Anharmonic zero-point energy of FPO

In dimensionless normal coordinates q ∈ ℝ³, without rotational and Coriolis terms, model FPO by H = Σωᵢ(pᵢ² + qᵢ²)/2 + V₃ + V₄ + 0.02Σqᵢ⁶, with pᵢ = −i∂ᵢ. In cm⁻¹, ω₁ = 1315 (O–P stretch), ω₂ = 805 (P–F stretch) and ω₃ = 408 (bend), and

V₃ = −67q₁³ − 9.2q₁²q₂ + 22q₁q₂² − 27q₁q₂q₃ + 24q₁q₃² − 47q₂³ − 17q₂²q₃ − 8.2q₃³,
V₄ = 4.2q₁⁴ − 0.71q₁²q₂² − 6.6q₁²q₃² + 3.8q₂⁴ − 1.5q₂²q₃² + 0.53q₃⁴.

These are the leading terms, rounded, of a fit to B3LYP/def2-TZVPP gradients, and the sextic wall is added by hand. Bound the lowest eigenvalue E. All claims are about this model, not about experiment.

Bounds, including any figure marked "at least", are rounded outwards (lower ones down, upper ones up), and the threshold for t is rounded up. Widths and percentages come from the printed numbers.

The wall is needed. Without it, the potential along q = t(1, 0, 1) is 861.5t² − 51.2t³ − 1.87t⁴, negative beyond t = 11.8, so a wave packet moved out there has arbitrarily low energy.

The harmonic ground state has energy 1264, plus ¾(4.2 + 3.8 + 0.53) + ¼(−0.71 − 6.6 − 1.5) = 4.195 from V₄ and 0.1125 from the wall. So E ≤ 1268.3075. At second order, V₃'s mean slopes lower this by 77.5²/2630 + 75.1²/1610 + 20.8²/816 = 6.317, and its three-quantum states by 1.768 (0.853 from q₁³). The result, 1260.223, is no bound.

For polynomials Wᵢ(q), ‖(∂ᵢ + Wᵢ)ψ‖² ≥ 0 says that pᵢ² ≥ ∂ᵢWᵢ − Wᵢ². So E ≥ L if the potential plus Σωᵢ(∂ᵢWᵢ − Wᵢ²)/2 − L is a sum of squares. A semidefinite program finds W and a Gram matrix of size 20, which are then made exact and checked. The slack is the distance from L to the best upper bound, 1260.326, relative to the 7.98 by which the harmonic state lies above that.

terms in Wᵢ | coefficients | L | slack | time
linear | 12 | 930.2 | 4140% | 100 ms
linear, and qᵢ², qᵢ³ | 18 | 1221.2 | 490% | 100 ms
any quadratic (without qᵢ³) | 30 | 1218.8 | 520% | 100 ms
cubic in qᵢ and one other mode | 48 | 1250.5 | 123% | 100 ms
any cubic | 60 | 1260.00 | 4.1% | 200 ms

Ritz's method gives E ≤ 1262.06 with up to 2 quanta (10 states), 1260.331 with up to 4 quanta (35 states) and 1260.326 with up to 6 quanta (84 states). Up to 14 quanta change none of these digits.

The last certificate's largest terms are

W₁ ≈ 0.999q₁ − 0.051q₁² − 0.043 − 0.011q₂q₃ + 0.011q₃²
W₂ ≈ q₂ − 0.062 − 0.058q₂² − 0.013q₂q₃ + 0.013q₁q₂
W₃ ≈ 0.999q₃ − 0.034 + 0.024q₁q₃ − 0.02q₃² − 0.016q₂²

To first order, −67q₁³ calls for 3·(−67)/3945 = −0.051 as the coefficient of q₁² in W₁; the optimum has −0.051. The dual program is a relaxation: it minimizes the energy over moments of q that obey just these inequalities. The next table gives the fall in L when one Wᵢ alone is kept linear, and uncertified moments for linear W / cubic W / the best Ritz state.

mode | loss | ⟨q⟩ | ⟨q²⟩ | ⟨q⁴⟩
1 (1315) | 130 | 0.019 / 0.059 / 0.059 | 0.677 / 0.508 / 0.507 | 41.89 / 0.70 / 0.78
2 (805) | 71 | 0.046 / 0.093 / 0.093 | 0.702 / 0.514 / 0.513 | 28.64 / 0.70 / 0.80
3 (408) | 11 | 0.043 / 0.053 / 0.052 | 0.832 / 0.507 / 0.506 | 44.35 / 0.77 / 0.77

Of the first row's slack, the second row (one-mode terms) removes 88%, and the fourth (those and pairs of modes) 97%. For this model of FPO, 1260.00 ≤ E ≤ 1260.326, a width of 0.026% of E. The harmonic value 1264 is too high by at least 3.6, and the second-order one is not excluded. With the wall raised from 0.02, the same methods give [1260.27, 1260.57] (width 0.30) at 0.06 and [1260.82, 1261.42] (width 0.60) at 0.2.

Gaps and ratios use the printed bounds unless stated. Intermediate decimals and uncertified values are each rounded from full precision. The final lower bound is the row 'any cubic', and needs its whole certificate, not just the terms printed.